Closed-walk bounds for the Γ-matrix Kitaev model on a modulated square lattice, K = (2, 2, 1, 3)

Spins 3/2, each with five anticommuting Hermitian matrices Γ that square to 1, sit on an infinite square lattice with a periodic pattern of couplings. Its 2D cell has two sites (A, B), and A(1,0) is A shifted by (1,0) cells. Each cell's four bonds form four symmetry classes:
class 1, K₁ = 2: A–A(1,0) (making chains)
class 2, K₂ = 2: A–B(0,−1) (making dimers)
class 3, K₃ = 1: B–B(1,0) (making chains)
class 4, K₄ = 3: A–B (making dimers)
A site uses a different Γ for each of its bonds in H = Σ K ΓᵢΓⱼ. Bound the ground-state energy per site, e, without assuming a flux sector.

Bounds are rounded outwards (lower ones down, upper ones up), and any percentage after “over” down. Gaps come from the printed bounds.

Kitaev's mapping turns H into free Majorana fermions with conserved bond signs uᵢⱼ = −uⱼᵢ = ±1. For the best signs, e = −⟨|ε|⟩/2, averaged over the eigenvalues ε of Mᵢⱼ = iKuᵢⱼ. Row sums show |ε| ≤ 9. The moments μₙ = ⟨εⁿ⟩ count closed walks, and odd loops cancel against their reverses. Let w₁, w₂, w₃, w₄, w₅, w₆ be the mean product of iu around these loops, from −1 (π flux) to 1:
w₁: A–B–B(1,0)–A(1,0), one square a cell
w₂: A–A(1,0)–B(1,−1)–B(0,−1), one square a cell
w₃: A–B–A(0,1)–A(1,1)–B(1,0)–A(1,0), one hexagon a cell
w₄: A–B–B(1,0)–B(2,0)–A(2,0)–A(1,0), one hexagon a cell
w₅: A–B–B(1,0)–A(1,0)–B(1,−1)–B(0,−1), one hexagon a cell
w₆: A–A(1,0)–A(2,0)–B(2,−1)–B(1,−1)–B(0,−1), one hexagon a cell
With ΣK² = 21 at A and 15 at B,
  μ₂ = 18
  μ₄ = 552 + 72w₁ + 32w₂
  μ₆ = 20022 + 5292w₁ + 2832w₂ + 864w₃ + 216w₄ + 216w₅ + 96w₆
  μ₈ = 789520 + 311760w₁ + 183680w₂ + 93312w₃ + 25632w₄ + 22464w₅ + 12032w₆ + 33952v
where −1 ≤ v ≤ 1 averages the 18 further loops a cell that 8 steps can trace.

Cauchy–Schwarz gives e ≥ −√μ₂/2 ≥ −2.1214. An even polynomial that touches t = |ε| from above at 3 and 6 uses more:
  32076 + 6075t² − 108t⁴ + t⁶ − 26244t = (t − 3)²(t − 6)²(99 + 18t + t²) ≥ 0.
Averaging gives 26244⟨|ε|⟩ ≤ 101832 − 2484w₁ − 624w₂ + 864w₃ + 216w₄ + 216w₅ + 96w₆, which is at most 106332, at w₁ = −1, w₂ = −1, w₃ = 1, w₄ = 1, w₅ = 1 and w₆ = 1. So e ≥ −8861/4374 > −2.0259.

For a trial sector, take u = 1 along each bond as listed, but −1 on A–A(1,0) and A–B(0,−1), repeated in every cell. Then w₁ = −1, w₂ = −1, w₃ = 1, w₄ = 1, w₅ = 1 and w₆ = 1, and this sector has μ₄ = 448 and μ₆ = 13290. Hölder's inequality gives e ≤ −√(μ₂³/μ₄)/2 ≤ −1.8040, and polynomials under |ε| of degree 8 and 60 give −1.9437 and −2.0039. An uncertified band sum is −2.0040.

Any even polynomial above |ε| on [0, 9] bounds e from below once every loop is given its worst flux. A linear program picks one of each degree, and Sturm's theorem checks it. The last two columns describe the uncertified optimum, and like the gap they use the loop relations.
degree | loop types | e ≥ | with loop relations | relative gap to −2.0039 | touches at t | w₁, w₂, w₃, w₄
2 | 0 | −2.1214 | −2.1214 | 5.9% | 4.2 | –
4 | 2 | −2.0777 | −2.0777 | 3.7% | 4.0, 9.0 | −1, −1
6 | 6 | −2.0248 | −2.0248 | 1.0% | 3.1, 5.7 | −1, −1, 1, 1
8 | 18 | −2.0248 | −2.0196 | 0.78% | 2.9, 5.5, 9.0 | −1, −1, 1, 1
10 | 68 | −2.0248 | −2.0091 | 0.26% | 2.3, 4.6, 6.3 | −1, −1, 1, 1
The 2804 loop relations at degree 10 are among the linear inequalities that follow when two loops' signs fix that of a third.

The best lower bound is the table's entry for degree 10 with loop relations, from a separate polynomial that isn't printed. So −2.0091 ≤ e ≤ −2.0039. At degree 10 with the loop relations, w₁ ≥ −0.92 would force e ≥ −2.0038, so over 96% of those squares have π flux; and w₂ ≥ −0.83 would force e ≥ −2.0035, so over 91% of those squares have π flux; and w₃ ≤ 0.83 would force e ≥ −2.0035, so over 91% of those hexagons have zero flux. Only w₁, w₂ and w₃ were tested in this way.